A two-dimensional donor in a disc with a magnetic field: local-energy bounds

In effective atomic units, H = ½(−i∇ + A)² − 1/r acts in the 2D continuum region r < 8, with ψ = 0 at r = 8. The vector potential A_φ = 0.025r describes a uniform field B = 0.05. States go as e^(imφ). Bound E, the lowest level with m = −3, from both sides. Levels are counted within that sector.

Bounds, including intermediate ones, are rounded outwards (lower ones down, upper ones up). Gaps and shortfalls come from the printed numbers.

Here ½(m/r + A_φ)² = 4.5/r² − 0.075 + 0.0003125r². The terms −0.075 + 0.0003125r² are at least −0.075. Removing the wall at r = 8 lowers every level, to the Coulomb level n = 3 + 1/2 = 7/2, so E ≥ −1²/(2·3.5²) − 0.075 ≥ −0.1159. A share 0.36 of the kinetic energy holds −1/r above its level n = 7/2, −(2/49)/0.36. The other 0.64 sees the empty cavity, whose lowest level exceeds 0.318, so E ≥ 0.64·0.318 − (2/49)/0.36 − 0.075 ≥ 0.01514. The tangent 1/r ≤ (5/2)/r² + 1/10 turns the empty cavity's Bessel order 3 into 2. That function's first positive zero exceeds 5.135, so E ≥ 5.135²/128 − 1/10 − 0.075 ≥ 0.03100.

Put r = 8x and write the radial function as r³ f(x). On 0 < x < 1,
  Hf = [−25x f″ − 175f′ − (400 + 240x − 64x³)f]/(3200x).
The boundary condition is f(1) = 0. If f > 0 inside, E lies between the extremes of the local energy e = Hf/f (Barta). For e to stay finite, f needs f′(0) = −(16/7)f(0) (the cusp) and f″(1) = −7f′(1).

For f = a₀ + a₁x + a₂x² + a₃x³ that means 16a₀ + 7a₁ = 0, a₀ + a₁ + a₂ + a₃ = 0 and 7a₁ + 16a₂ + 27a₃ = 0, so f = 77 − 176x + 131x² − 32x³ = (1 − x)(77 − 99x + 32x²). Then e = (−30 + 685x − 172x² − 396x³ + 128x⁴)/(15400 − 19800x + 6400x²), which is least at x = 0 and greatest at x = 1, so −3/1540 ≤ E ≤ 0.1075.

Degree 4 allows:
  f = (1 − x)(49 − 63x + 18x² + 2x³) = 49 − 112x + 81x² − 16x³ − 2x⁴,
  f′ = −112 + 162x − 48x² − 8x³,
  f″ = 162 − 96x − 24x²,
  3200x·Hf = 640x + 5280x² − 7904x³ − 2528x⁴ + 5664x⁵ − 1024x⁶ − 128x⁷,
  e = (20 + 185x − 62x² − 141x³ + 36x⁴ + 4x⁵)/(4900 − 6300x + 1800x² + 200x³).
Expand both polynomials in x^j(1 − x)^(5 − j):
j | numerator | denominator | ratio
0 | 20 | 4900 | 0.0041
1 | 285 | 18200 | 0.0157
2 | 878 | 25600 | 0.0343
3 | 983 | 16800 | 0.0585
4 | 408 | 5100 | 0.0800
5 | 42 | 600 | 0.0700
The denominators are positive, so f has no other zero and e is a weighted mean of the ratios. Rows 0 and 4, rounded outwards, prove 0.0040 ≤ E ≤ 0.0800.

Degree 5 does better:
  f = (1 − x)(77 − 99x + 3x² + 43x³ − 16x⁴) = 77 − 176x + 102x² + 40x³ − 59x⁴ + 16x⁵,
  f′ = −176 + 204x + 120x² − 236x³ + 80x⁴,
  f″ = 204 + 240x − 708x² + 320x³,
  3200x·Hf = 11120x − 25560x² + 23448x³ − 19264x⁴ + 14288x⁵ − 1280x⁶ − 3776x⁷ + 1024x⁸,
  e = (1390 − 1805x + 1126x² − 1282x³ + 504x⁴ + 344x⁵ − 128x⁶)/(30800 − 39600x + 1200x² + 17200x³ − 6400x⁴).
Expand both polynomials in x^j(1 − x)^(6 − j):
j | numerator | denominator | ratio
0 | 1390 | 30800 | 0.0451
1 | 6535 | 145200 | 0.0450
2 | 12951 | 265200 | 0.0488
3 | 12972 | 242000 | 0.0536
4 | 6214 | 118400 | 0.0525
5 | 1325 | 30400 | 0.0436
6 | 149 | 3200 | 0.0466
Rows 5 and 3, rounded outwards, prove 0.0435 ≤ E ≤ 0.0537. Subdivision sharpens that to 0.0451 ≤ E ≤ 0.0504, with e least near x = 0.009.

The next level in the sector is Δ ≈ 0.380 higher. Polynomials fitted to flatten e about a numerical solution's energy, checked exactly, give:
degree | lower | upper | gap/Δ | seconds
5 | 0.0469 | 0.0518 | 0.013 | 0.008
7 | 0.04942 | 0.04960 | 4.7e-4 | 0.01
9 | 0.0495081 | 0.0495118 | 9.7e-6 | 0.02
11 | 0.049509889 | 0.049509940 | 1.3e-7 | 0.02

At E ≈ 0.04951 the eigenfunction's series begins 1 − 2.29x + 1.29x² + 0.585x³ − 0.684x⁴ − 0.0770x⁵, and f/77 begins 1 − 2.29x + 1.32x² + 0.519x³ − 0.766x⁴ + 0.208x⁵. The printed f of degree 5 has ⟨r⟩ ≈ 5.057, against 5.057 for the eigenfunction (both uncertified). Its bounds are 0.014 Δ apart, while its mean energy is only 2.7e-6 Δ above E (from unrounded values). The comparison bounds fall short of the best upper bound by 0.44 Δ (free atom), 0.090 Δ (shared kinetic energy) and 0.049 Δ (inverse-square tangent).

Local-energy bounds on the same level as the outer wall moves:
outer wall's r | lower | upper
5.6 | 0.29269 | 0.29270
7.2 | 0.10092 | 0.10093
8 | 0.04950 | 0.04951
10.4 | −0.03027 | −0.03026
The level crosses zero between r = 8 and 10.4.